# A lower bound from local energies: one B–C σ bond and one C–C π bond of vinylborane with its C1–C2–B–H7 dihedral at 150°

Vinylborane (C₂H₅B, SMILES C=CB, with its heavy atoms numbered from the left), turned about its C2–B bond so that the dihedral C1–C2–B–H7 is 150° (from 0°). Bond lengths in Å: C1–C2 1.33; C2–B 1.54. We keep 4 electrons in 4 atom-centred combinations of RHF/cc-pVDZ orbitals, and freeze the other 18. They are 1 = sp(C2→B), 2 = sp(B→C2), 3 = p(C1), 4 = p(C2). Only the Coulomb integrals (pp|qq) and the larger exchange integrals (pq|pq) are kept, and the mean field of the others is included in h.

H = Σ h_pq E_pq + ½ Σ (pq|rs) (E_pq E_rs − δ_qr E_ps), where E_pq = a†_p↑ a_q↑ + a†_p↓ a_q↓. It is defined by these rounded integrals, in units of 10 millihartree, with h_pq = h_qp and (pq|rs) = (qp|rs) = (rs|pq). Any others are zero.
h11 = −190, h22 = −130, h33 = −123, h44 = −168, h12 = −43, h34 = −16
(11|11) = 84, (11|22) = 48, (11|33) = 31, (11|44) = 61, (22|22) = 63, (22|33) = 23, (22|44) = 37, (33|33) = 58, (33|44) = 33, (44|44) = 60
(14|14) = 7

Proved bounds are rounded outwards, and the gaps between them come from the printed numbers. Means, estimates and other approximate numbers below are rounded one at a time, so a list of them can miss its exact total in the last digit, and one that shows as zero may just be small. The bounds and gains that are used to compare choices come from unrounded coefficients, so a proof with rounded ones can differ from them. Choices that are combined are tuned again together, so their gains do not simply add.

The aim is to bound the lowest energy E with two up and two down electrons from below, using only a guess at the sizes of the ground state's amplitudes.

## A trial state

For an upper bound use a Gutzwiller state ψ. Start from the determinant with these molecular orbitals, given as unnormalized combinations of orbitals 1 to 4:
two electrons in each of (5, 4, 0, 0) and (0, 0, 19, 20)
Expand it in occupations of the original orbitals, and multiply each term by g_p for every doubly occupied p, with g = (0.85, 0.85, 0.65, 0.65).
Let z1 be the number of electrons in orbital 1 minus one, m1 its up electrons minus its down electrons, and so on. Summing exactly over the determinants of ψ gives, after rounding,
⟨z⟩ ≈ (0.19, −0.19, −0.03, 0.03)
⟨z²⟩ ≈ (0.44, 0.44, 0.30, 0.30)
The off-diagonal elements of h contribute −112.69 to its energy and the rest of H −366.38, both rounded up, so E ≤ −479.07.

## One square for each pair of determinants

Choose any positive number u_I for each determinant I. If H connects I and J by the element t, take the vector v = u_J |I⟩ ± u_I |J⟩, with the sign of t. The nonnegative operator |t| v v†/(u_I u_J) has that same element, and has |t| u_J/u_I and |t| u_I/u_J on its diagonal. Subtracting one of these for every such pair leaves a diagonal operator, with the values
e_I = H_II − Σ_J |H_IJ| u_J/u_I, summed over J ≠ I.
So E is at least the lowest of these local energies, which is Barta's inequality. The off-diagonal elements of H are the h_pq, for an electron that moves between p and q, and the exchange integrals (pq|pq), for two opposite spins that change places or a pair that moves. Measure the local energies from −385, the lowest H_II, and write a determinant by what each orbital holds.

Taking every u = 1 gives Gershgorin's bound.

The lowest local energies are those of these determinants, and of any with the same sum:
|↑↓↓↑⟩: 0 − 2·43 − 2·16 = −118
|↑↓↑↓⟩: 7 − 2·43 − 2·16 − 7 = −118
|20↑↓⟩: 8 − 2·43 − 2·16 = −110
So E ≥ −385 − 118 = −503. The mean local energy, weighted by u², is about −49.69.
That mean is the energy of u itself when the signs are ignored, so no choice of u can give a bound above it.

## Improving the guess

Raising u for a determinant raises its own local energy and lowers its neighbours'. So u should grow where the local energy is lowest. Take u to be a product of factors g^f, like a Jastrow factor, where each f is a simple function of the occupations. These are the families to try:
- each orbital's charge: z1, z2, z3, z4
- Gutzwiller factors: z1², z2², z3², z4²
- spins across the strong hops: m1 m2, m3 m4
- charges across the strong hops: z1 z2, z3 z4
- both ends of a strong hop charged: z1² z2², z3² z4²
- other pairs of charges: z1 z3, z1 z4, z2 z3, z2 z4
- other coupled spins: m1 m4
A family is promising if it accounts for much of the variation in the local energy. So each round shows the share of its variance, weighted by u², that a least-squares fit gains from the family. But the bound depends only on the lowest local energies, so a family helps only if it tells those determinants from their neighbours. The last column is the lowest local energy with that family added, when all the g are tuned to make it highest (computed, not proved). We take the best by that column, for up to four rounds. After each choice we tune the g with a preference for values near 1, round them, and then adjust them in steps of 0.01 to raise the bound. That preference, as well as the rounding, can leave the bound below the value in the table.

## Round 1

| family | share of the variance | lowest local energy |
| --- | --- | --- |
| each orbital's charge | 9% | −118.0 |
| Gutzwiller factors | 14% | −109.5 |
| spins across the strong hops | 51% | −109.5 |
| charges across the strong hops | 36% | −110.6 |
| both ends of a strong hop charged | 0% | −109.5 |
| other pairs of charges | 63% | −118.0 |
| other coupled spins | 6% | −118.0 |

Take spins across the strong hops. Tuning, rounding and adjusting the g gives
u = 0.95^(m1 m2) · 0.86^(m3 m4)

The lowest local energies are those of these determinants, and of any with the same sum, where the ratios are shown rounded:
|↑↓↓↑⟩: 0 − 86·0.95 − 32·0.86 ≈ −109.22
|20↑↓⟩: 8 − 86·1.05263 − 32·0.86000 ≈ −110.05
|2020⟩: 25 − 86·1.05263 − 32·1.16279 − 7·1.00000 ≈ −109.74
So E ≥ −385 − 110.05 = −495.05. The mean local energy, weighted by u², is about −55.56.

## Round 2

| family | share of the variance | lowest local energy |
| --- | --- | --- |
| each orbital's charge | 9% | −102.6 |
| Gutzwiller factors | 3% | −109.5 |
| charges across the strong hops | 31% | −107.0 |
| both ends of a strong hop charged | 0% | −109.5 |
| other pairs of charges | 40% | −103.8 |
| other coupled spins | 0% | −108.9 |

Take each orbital's charge. Tuning, rounding and adjusting the g gives
u = 0.89^(m1 m2) · 0.8^(m3 m4) · 1.06^(z1) · 0.93^(z2) · 1.05^(z3) · 0.97^(z4)

The lowest local energies are those of these determinants, and of any with the same sum, where the ratios are shown rounded:
|↑↓↓↑⟩: 0 − 43·1.01441 − 43·0.78085 − 16·0.86598 − 16·0.73905 ≈ −102.88
|20↑↓⟩: 8 − 86·0.9858 − 16·0.8660 − 16·0.7390 ≈ −102.46
|2020⟩: 25 − 86·0.9858 − 32·1.1548 − 7·0.8374 ≈ −102.59
So E ≥ −385 − 102.88 = −487.88. The mean local energy, weighted by u², is about −60.74.

## Round 3

| family | share of the variance | lowest local energy |
| --- | --- | --- |
| Gutzwiller factors | 2% | −102.6 |
| charges across the strong hops | 39% | −100.4 |
| both ends of a strong hop charged | 2% | −102.6 |
| other pairs of charges | 45% | −96.3 |
| other coupled spins | 0% | −101.7 |

Take other pairs of charges. Tuning, rounding and adjusting the g gives
u = 0.85^(m1 m2) · 0.69^(m3 m4) · 1.09^(z1) · 0.89^(z2) · 0.99^(z3) · 1.03^(z4) · 1.6^(z1 z3) · 1.54^(z1 z4) · 1.53^(z2 z3) · 1.6^(z2 z4)

The lowest local energies are those of these determinants, and of any with the same sum, where the ratios are shown rounded:
|↑↓↓↑⟩: 0 − 43·1.041 − 43·0.694 − 16·0.718 − 16·0.663 ≈ −96.70
|20↑↓⟩: 8 − 86·0.9606 − 16·0.7206 − 16·0.6607 ≈ −96.71
|2020⟩: 25 − 86·0.8841 − 32·1.3878 − 7·0.1363 ≈ −96.40
So E ≥ −385 − 96.72 = −481.72. The mean local energy, weighted by u², is about −81.93.

## Round 4

| family | share of the variance | lowest local energy |
| --- | --- | --- |
| Gutzwiller factors | 12% | −96.3 |
| charges across the strong hops | 12% | −96.3 |
| both ends of a strong hop charged | 12% | −96.3 |
| other coupled spins | 1% | −95.0 |

Take other coupled spins. Tuning, rounding and adjusting the g gives
u = 0.86^(m1 m2) · 0.68^(m3 m4) · 1.09^(z1) · 0.89^(z2) · 0.99^(z3) · 1.03^(z4) · 1.62^(z1 z3) · 1.55^(z1 z4) · 1.55^(z2 z3) · 1.62^(z2 z4) · 1.02^(m1 m4)

The lowest local energies are those of these determinants, and of any with the same sum, where the ratios are shown rounded:
|20↑↓⟩: 8 − 43·0.968 − 43·0.931 − 16·0.714 − 16·0.648 ≈ −95.45
|2020⟩: 25 − 86·0.869 − 32·1.401 − 7·0.130 ≈ −95.48
|2002⟩: 43 − 86·1.03713 − 32·1.54403 ≈ −95.60
So E ≥ −385 − 95.61 = −480.61. The mean local energy, weighted by u², is about −82.41.

## Where the slack is

The bound is about 1.54 below the upper bound. In ψ the squares account for 0.75 of that, and local energies above the lowest for 0.78. Rounding accounts for the remaining 0.01. A perfect u would give about −479.42 (computed, not proved), which is the lowest energy if every off-diagonal element of H is made negative. That is E itself, to these digits, so the fermions' signs cost nothing here.

## Result

So −480.61 ≤ E ≤ −479.07 is proved for this Hamiltonian. The window is 1.54 wide (about 15 millihartree). Diagonalizing in floating point gives E ≈ −479.42, which isn't part of the proof.

# The same method for 4 electrons in 4 orbitals of dinitrogen trioxide with its O1–N2 bond stretched to 2.00 Å

Dinitrogen trioxide (N₂O₃, SMILES O=N[N+](=O)[O-], with its heavy atoms numbered from the left), with its O1–N2 bond stretched from 1.16 to 2.00 Å. Bond lengths in Å: N2–N3 1.65. We keep 4 electrons in 4 atom-centred combinations of RHF/6-31G orbitals, and freeze the other 34. They are 1 = p(N2), 2 = p(N2→N3), 3 = sp(N3→N2), 4 = p(O1). Only the Coulomb integrals (pp|qq) and the larger exchange integrals (pq|pq) are kept, and the mean field of the others is included in h.

H = Σ h_pq E_pq + ½ Σ (pq|rs) (E_pq E_rs − δ_qr E_ps), where E_pq = a†_p↑ a_q↑ + a†_p↓ a_q↓. It is defined by these rounded integrals, in units of 10 millihartree, with h_pq = h_qp and (pq|rs) = (qp|rs) = (rs|pq). Any others are zero.
h11 = −220, h22 = −233, h33 = −201, h44 = −102, h14 = 10, h23 = −31, h24 = 4, h34 = 2
(11|11) = 72, (11|22) = 65, (11|33) = 35, (11|44) = 29, (22|22) = 74, (22|33) = 43, (22|44) = 27, (33|33) = 88, (33|44) = 20, (44|44) = 81
(12|12) = 4

The aim is to bound the lowest energy E with two up and two down electrons from below, using only a guess at the sizes of the ground state's amplitudes.

## A trial state

For an upper bound use a Gutzwiller state ψ. Start from the determinant with these molecular orbitals, given as unnormalized combinations of orbitals 1 to 4:
two electrons in each of (5, 0, 0, −1) and (0, 14, 20, −1)
Expand it in occupations of the original orbitals, and multiply each term by g_p for every doubly occupied p, with g = (0.7, 0.9, 0.6, 0.6).
Summing exactly over the determinants of ψ gives, after rounding,
⟨z⟩ ≈ (0.86, −0.11, 0.11, −0.85)
⟨z²⟩ ≈ (0.86, 0.36, 0.36, 0.86)
The off-diagonal elements of h contribute −69.60 to its energy and the rest of H −547.11, both rounded up, so E ≤ −616.71.

## One square for each pair of determinants

The off-diagonal elements of H are the h_pq, for an electron that moves between p and q, and the exchange integrals (pq|pq), for two opposite spins that change places or a pair that moves. Measure the local energies from −566, the lowest H_II, and write a determinant by what each orbital holds.

Taking every u = 1 gives Gershgorin's bound.

The lowest local energies are those of these determinants, and of any with the same sum:
|2↑↓0⟩: 3 − 2·31 − 2·10 − 4 − 2 = −85
|2020⟩: 24 − 2·31 − 2·10 − 4 − 2·2 = −66
|↑↑↓↓⟩: 25 − 2·31 − 2·10 − 2·4 = −65
So E ≥ −566 − 85 = −651. The mean local energy, weighted by u², is about 5.47.

## Improving the guess

Take u to be a product of factors g^f, like a Jastrow factor, where each f is a simple function of the occupations. These are the families to try:
- each orbital's charge: z1, z2, z3, z4
- Gutzwiller factors: z1², z2², z3², z4²
- spins across the strong hops: m1 m4, m2 m3
- charges across the strong hops: z1 z4, z2 z3
- both ends of a strong hop charged: z1² z4², z2² z3²
- other pairs of charges: z1 z2, z1 z3, z2 z4, z3 z4
- other coupled spins: m1 m2, m2 m4, m3 m4
The last column is the lowest local energy with that family added, when all the g are tuned to make it highest (computed, not proved).

## Round 1

| family | share of the variance | lowest local energy |
| --- | --- | --- |
| each orbital's charge | 66% | −72.0 |
| Gutzwiller factors | 18% | −67.3 |
| spins across the strong hops | 14% | −69.1 |
| charges across the strong hops | 4% | −66.8 |
| both ends of a strong hop charged | 3% | −67.5 |
| other pairs of charges | 23% | −80.3 |
| other coupled spins | 5% | −80.9 |

Take charges across the strong hops. Tuning, rounding and adjusting the g gives
u = 0.65^(z1 z4) · 1.17^(z2 z3)

The lowest local energies are those of these determinants, and of any with the same sum, where the ratios are shown rounded:
|2↑↓0⟩: 3 − 62·0.8547 − 26·0.6500 ≈ −66.89
|2020⟩: 24 − 62·1.17 − 20·0.65 − 4·0.76 − 4·0.58 ≈ −66.90
|↑↑↓↓⟩: 25 − 62·0.8547 − 20·1.5385 − 8·1.0000 ≈ −66.76
So E ≥ −566 − 66.9 = −632.9. The mean local energy, weighted by u², is about 4.82.

## Round 2

| family | share of the variance | lowest local energy |
| --- | --- | --- |
| each orbital's charge | 73% | −59.9 |
| Gutzwiller factors | 18% | −63.9 |
| spins across the strong hops | 11% | −63.1 |
| both ends of a strong hop charged | 5% | −66.1 |
| other pairs of charges | 20% | −59.1 |
| other coupled spins | 4% | −64.3 |

Take other pairs of charges. Tuning, rounding and adjusting the g gives
u = 0.63^(z1 z4) · 1.33^(z2 z3) · 1.71^(z1 z2) · 1.93^(z1 z3) · 1.41^(z2 z4) · 1.36^(z3 z4)

The lowest local energies are those of these determinants, and of any with the same sum, where the ratios are shown rounded:
|2020⟩: 24 − 62·1.1366 − 20·0.5384 − 4·0.4187 − 4·0.0948 ≈ −59.29
|0220⟩: 32 − 4·10.5480 − 8·3.9135 − 4·4.4170 ≈ −59.17
|↑20↓⟩: 61 − 62·1.3300 − 10·1.8574 − 10·1.3565 − 4·0.9779 − 2·0.9433 ≈ −59.40
So E ≥ −566 − 59.4 = −625.4. The mean local energy, weighted by u², is about −0.25.

## Round 3

| family | share of the variance | lowest local energy |
| --- | --- | --- |
| each orbital's charge | 78% | −53.3 |
| Gutzwiller factors | 0% | −59.1 |
| spins across the strong hops | 6% | −57.6 |
| both ends of a strong hop charged | 0% | −57.1 |
| other coupled spins | 6% | −57.6 |

Take each orbital's charge. Tuning, rounding and adjusting the g gives
u = 1.38^(z1 z4) · 1.34^(z2 z3) · 2.58^(z1 z2) · 2.27^(z1 z3) · 2.54^(z2 z4) · 1.89^(z3 z4) · 1.5^(z1) · 1.23^(z2) · 1.24^(z3) · 0.44^(z4)

The lowest local energies are those of these determinants, and of any with the same sum, where the ratios are shown rounded:
|↑2↓0⟩: 0 − 31·1.3548 − 8·0.9086 − 10·0.2888 − 2·0.6726 ≈ −53.50
|2020⟩: 24 − 62·1.1241 − 20·0.3423 − 4·0.2151 − 4·0.0692 ≈ −53.68
|0220⟩: 32 − 4·14.459 − 8·2.396 − 4·2.091 ≈ −53.37
So E ≥ −566 − 53.68 = −619.68. The mean local energy, weighted by u², is about −42.07.

## Round 4

| family | share of the variance | lowest local energy |
| --- | --- | --- |
| Gutzwiller factors | 0% | −53.3 |
| spins across the strong hops | 39% | −52.2 |
| both ends of a strong hop charged | 1% | −51.9 |
| other coupled spins | 39% | −51.7 |

Take other coupled spins. Tuning, rounding and adjusting the g gives
u = 1.27^(z1 z4) · 1.34^(z2 z3) · 2.17^(z1 z2) · 1.79^(z1 z3) · 2.98^(z2 z4) · 2.06^(z3 z4) · 1.57^(z1) · 1.18^(z2) · 1.19^(z3) · 0.46^(z4) · 1.65^(m1 m2) · 2.83^(m2 m4) · 1.77^(m3 m4)

The lowest local energies are those of these determinants, and of any with the same sum, where the ratios are shown rounded:
|2↑↓0⟩: 3 − 31·0.898 − 31·0.620 − 10·0.384 − 10·0.361 − 4·0.129 − 2·0.097 ≈ −52.22
|2020⟩: 24 − 62·1.1135 − 20·0.3118 − 4·0.1435 − 4·0.0575 ≈ −52.08
|2200⟩: 58 − 62·1.6125 − 20·0.4440 − 8·0.1563 ≈ −52.11
So E ≥ −566 − 52.22 = −618.22. The mean local energy, weighted by u², is about −49.65.

## Where the slack is

The bound is about 1.51 below the upper bound. In ψ the squares account for 1.19 of that, and local energies above the lowest for 0.31. Rounding accounts for the remaining 0.01. A perfect u would make all the local energies equal, and give about −617.17 (computed, not proved), which is the lowest energy if every off-diagonal element of H is made negative. The rest of the way to E is the price of ignoring the signs, which can't all be favourable around every loop of moves.

## Result

So −618.22 ≤ E ≤ −616.71 is proved for this Hamiltonian. The window is 1.51 wide (about 15 millihartree). Diagonalizing in floating point gives E ≈ −617.04, which isn't part of the proof.

# The same method for 6 electrons in 5 orbitals of cis-dichloroethylene with its Cl1–C2–C3–Cl4 dihedral at 50°

cis-dichloroethylene (C₂H₂Cl₂, SMILES Cl/C=C\Cl, with its heavy atoms numbered from the left), turned about its C2–C3 bond so that the dihedral Cl1–C2–C3–Cl4 is 50° (from 0°). Bond lengths in Å: C2–C3 1.32; C3–Cl4 1.71. We keep 6 electrons in 5 atom-centred combinations of RHF/cc-pVDZ orbitals, and freeze the other 42. They are 1 = sp(C3→Cl4), 2 = sp(Cl4→C3), 3 = p(Cl4), 4 = p(C2), 5 = p(C3). Only the Coulomb integrals (pp|qq) and the larger exchange integrals (pq|pq) are kept, and the mean field of the others is included in h. Off-diagonal elements of h that are smaller than 30 millihartree are dropped.

H = Σ h_pq E_pq + ½ Σ (pq|rs) (E_pq E_rs − δ_qr E_ps), where E_pq = a†_p↑ a_q↑ + a†_p↓ a_q↓. It is defined by these rounded integrals, in units of 10 millihartree, with h_pq = h_qp and (pq|rs) = (qp|rs) = (rs|pq). Any others are zero.
h11 = −255, h22 = −260, h33 = −231, h44 = −166, h55 = −217, h12 = −37, h14 = −5, h25 = −6, h35 = 4, h45 = −16
(11|11) = 78, (11|22) = 44, (11|33) = 33, (11|44) = 32, (11|55) = 59, (22|22) = 66, (22|33) = 51, (22|44) = 22, (22|55) = 34, (33|33) = 53, (33|44) = 20, (33|55) = 27, (44|44) = 60, (44|55) = 33, (55|55) = 60
(15|15) = 5, (23|23) = 5

The aim is to bound the lowest energy E with three up and three down electrons from below, using only a guess at the sizes of the ground state's amplitudes.

## A trial state

For an upper bound use a Gutzwiller state ψ. Start from the determinant with these molecular orbitals, given as unnormalized combinations of orbitals 1 to 5:
two electrons in each of (20, 19, 0, 0, 0), (0, 0, 20, 1, −1) and (0, 0, 0, 10, 7)
Expand it in occupations of the original orbitals, and multiply each term by g_p for every doubly occupied p, with g = (0.7, 1, 0.95, 0.45, 1).
Summing exactly over the determinants of ψ gives, after rounding,
⟨z⟩ ≈ (−0.10, 0.10, 0.99, −0.02, 0.03)
⟨z²⟩ ≈ (0.42, 0.42, 0.99, 0.31, 0.31)
The off-diagonal elements of h contribute −102.637 to its energy and the rest of H −809.447, both rounded up, so E ≤ −912.08.

## One square for each pair of determinants

The off-diagonal elements of H are the h_pq, for an electron that moves between p and q, and the exchange integrals (pq|pq), for two opposite spins that change places or a pair that moves. Measure the local energies from −831, the lowest H_II, and write a determinant by what each orbital holds.

Taking every u = 1 gives Gershgorin's bound.

The lowest local energies are those of these determinants, and of any with the same sum:
|↑↓2↓↑⟩: 0 − 2·37 − 2·16 − 2·6 − 2·5 − 4 = −132
|↑↓2↑↓⟩: 5 − 2·37 − 2·16 − 5 − 4 = −110
|022↑↓⟩: 18 − 2·37 − 2·16 − 6 − 5 − 4 = −103
So E ≥ −831 − 132 = −963. The mean local energy, weighted by u², is about −32.28.

## Improving the guess

Take u to be a product of factors g^f, like a Jastrow factor, where each f is a simple function of the occupations. These are the families to try:
- each orbital's charge: z1, z2, z3, z4, z5
- Gutzwiller factors: z1², z2², z3², z4², z5²
- spins across the strong hops: m1 m2, m4 m5
- charges across the strong hops: z1 z2, z4 z5
- both ends of a strong hop charged: z1² z2², z4² z5²
- other pairs of charges: z1 z3, z1 z4, z1 z5, z2 z3, z2 z5
- other coupled spins: m1 m4, m1 m5, m2 m3, m2 m5, m3 m5
The last column is the lowest local energy with that family added, when all the g are tuned to make it highest (computed, not proved).

## Round 1

| family | share of the variance | lowest local energy |
| --- | --- | --- |
| each orbital's charge | 54% | −128.9 |
| Gutzwiller factors | 18% | −104.2 |
| spins across the strong hops | 19% | −103.3 |
| charges across the strong hops | 21% | −113.4 |
| both ends of a strong hop charged | 6% | −113.4 |
| other pairs of charges | 21% | −122.5 |
| other coupled spins | 4% | −115.5 |

Take spins across the strong hops. Tuning, rounding and adjusting the g gives
u = 0.86^(m1 m2) · 0.72^(m4 m5)

The lowest local energies are those of these determinants, and of any with the same sum, where the ratios are shown rounded:
|↑↓2↓↑⟩: 0 − 74·0.860 − 36·0.720 − 22·0.619 ≈ −103.18
|02202⟩: 32 − 74·1.1628 − 32·1.3889 − 5·1.0000 ≈ −103.49
|02220⟩: 58 − 74·1.1628 − 32·1.3889 − 30·1.0000 ≈ −102.49
So E ≥ −831 − 103.5 = −934.5. The mean local energy, weighted by u², is about −39.55.

## Round 2

| family | share of the variance | lowest local energy |
| --- | --- | --- |
| each orbital's charge | 54% | −97.6 |
| Gutzwiller factors | 6% | −100.6 |
| charges across the strong hops | 35% | −98.1 |
| both ends of a strong hop charged | 2% | −99.4 |
| other pairs of charges | 22% | −97.1 |
| other coupled spins | 5% | −97.7 |

Take other pairs of charges. Tuning, rounding and adjusting the g gives
u = 0.81^(m1 m2) · 0.72^(m4 m5) · 1.19^(z1 z3) · 0.99^(z1 z4) · 1.38^(z1 z5) · 1.32^(z2 z3) · 1.42^(z2 z5)

The lowest local energies are those of these determinants, and of any with the same sum, where the ratios are shown rounded:
|↑↓2↓↑⟩: 0 − 37·0.8985 − 37·0.7302 − 36·0.7200 − 5·0.7010 − 6·0.5421 − 5·0.4950 − 6·0.3111 ≈ −97.28
|↑2↓20⟩: 29 − 32·1.972 − 37·1.019 − 6·1.753 − 6·1.150 − 4·1.076 − 5·0.725 ≈ −97.15
|20220⟩: 58 − 74·1.3443 − 32·1.3634 − 8·1.0780 − 5·0.3573 − 5·0.3502 ≈ −97.27
So E ≥ −831 − 97.29 = −928.29. The mean local energy, weighted by u², is about −42.43.

## Round 3

| family | share of the variance | lowest local energy |
| --- | --- | --- |
| each orbital's charge | 43% | −92.4 |
| Gutzwiller factors | 9% | −93.7 |
| charges across the strong hops | 38% | −92.4 |
| both ends of a strong hop charged | 2% | −93.0 |
| other coupled spins | 7% | −91.1 |

Take other coupled spins. Tuning, rounding and adjusting the g gives
u = 0.85^(m1 m2) · 0.71^(m4 m5) · 1.15^(z1 z3) · 0.95^(z1 z4) · 1.37^(z1 z5) · 1.28^(z2 z3) · 1.49^(z2 z5) · 0.82^(m1 m4) · 1.51^(m1 m5) · 1.31^(m2 m3) · 1.71^(m2 m5) · 1.25^(m3 m5)

The lowest local energies are those of these determinants, and of any with the same sum, where the ratios are shown rounded:
|↑↓2↓↑⟩: 0 − 37·0.8785 − 37·0.7092 − 32·0.6593 − 6·0.5871 − 4·0.6138 − 6·0.3583 − 5·0.3967 − 5·0.3000 ≈ −91.45
|↑↓2↑↓⟩: 5 − 37·1.0188 − 37·0.8224 − 32·0.7646 − 4·0.8213 − 5·0.1852 ≈ −91.80
|↑2↓20⟩: 29 − 16·3.091584 − 37·0.788711 − 16·1.424541 − 6·1.622219 − 5·0.729927 − 4·0.770902 − 6·0.468027 ≈ −91.72
So E ≥ −831 − 91.81 = −922.81. The mean local energy, weighted by u², is about −43.30.

## Round 4

| family | share of the variance | lowest local energy |
| --- | --- | --- |
| each orbital's charge | 41% | −86.7 |
| Gutzwiller factors | 1% | −90.1 |
| charges across the strong hops | 45% | −87.1 |
| both ends of a strong hop charged | 1% | −89.2 |

Take each orbital's charge. Tuning, rounding and adjusting the g gives
u = 0.84^(m1 m2) · 0.7^(m4 m5) · 1.14^(z1 z3) · 1.52^(z1 z4) · 1.93^(z1 z5) · 0.59^(z2 z3) · 1.33^(z2 z5) · 1.37^(m1 m4) · 1.62^(m1 m5) · 0.76^(m2 m3) · 1.11^(m2 m5) · 0.92^(m3 m5) · 0.62^(z1) · 1.36^(z2) · 3.17^(z3) · 0.63^(z4) · 0.63^(z5)

The lowest local energies are those of these determinants, and of any with the same sum, where the ratios are shown rounded:
|↑↓2↓↑⟩: 0 − 37·0.89516 − 37·0.69457 − 32·0.65709 − 6·0.38582 − 5·0.36702 − 5·0.29160 − 6·0.23784 − 4·0.12542 ≈ −87.38
|02202⟩: 32 − 74·1.00113 − 32·1.36384 − 5·0.30798 ≈ −87.27
|22020⟩: 65 − 32·2.4125 − 5·12.4897 − 12·0.6320 − 5·1.0274 ≈ −87.37
So E ≥ −831 − 87.39 = −918.39. The mean local energy, weighted by u², is about −77.15.

## Where the slack is

The bound is about 6.31 below the upper bound. In ψ the squares account for 5.34 of that, and local energies above the lowest for 0.97. A perfect u would make all the local energies equal, and give about −914.61 (computed, not proved), which is the lowest energy if every off-diagonal element of H is made negative. The rest of the way to E is the price of ignoring the signs, which can't all be favourable around every loop of moves.

## Result

So −918.39 ≤ E ≤ −912.08 is proved for this Hamiltonian. The window is 6.31 wide (about 63 millihartree). Diagonalizing in floating point gives E ≈ −912.53, which isn't part of the proof.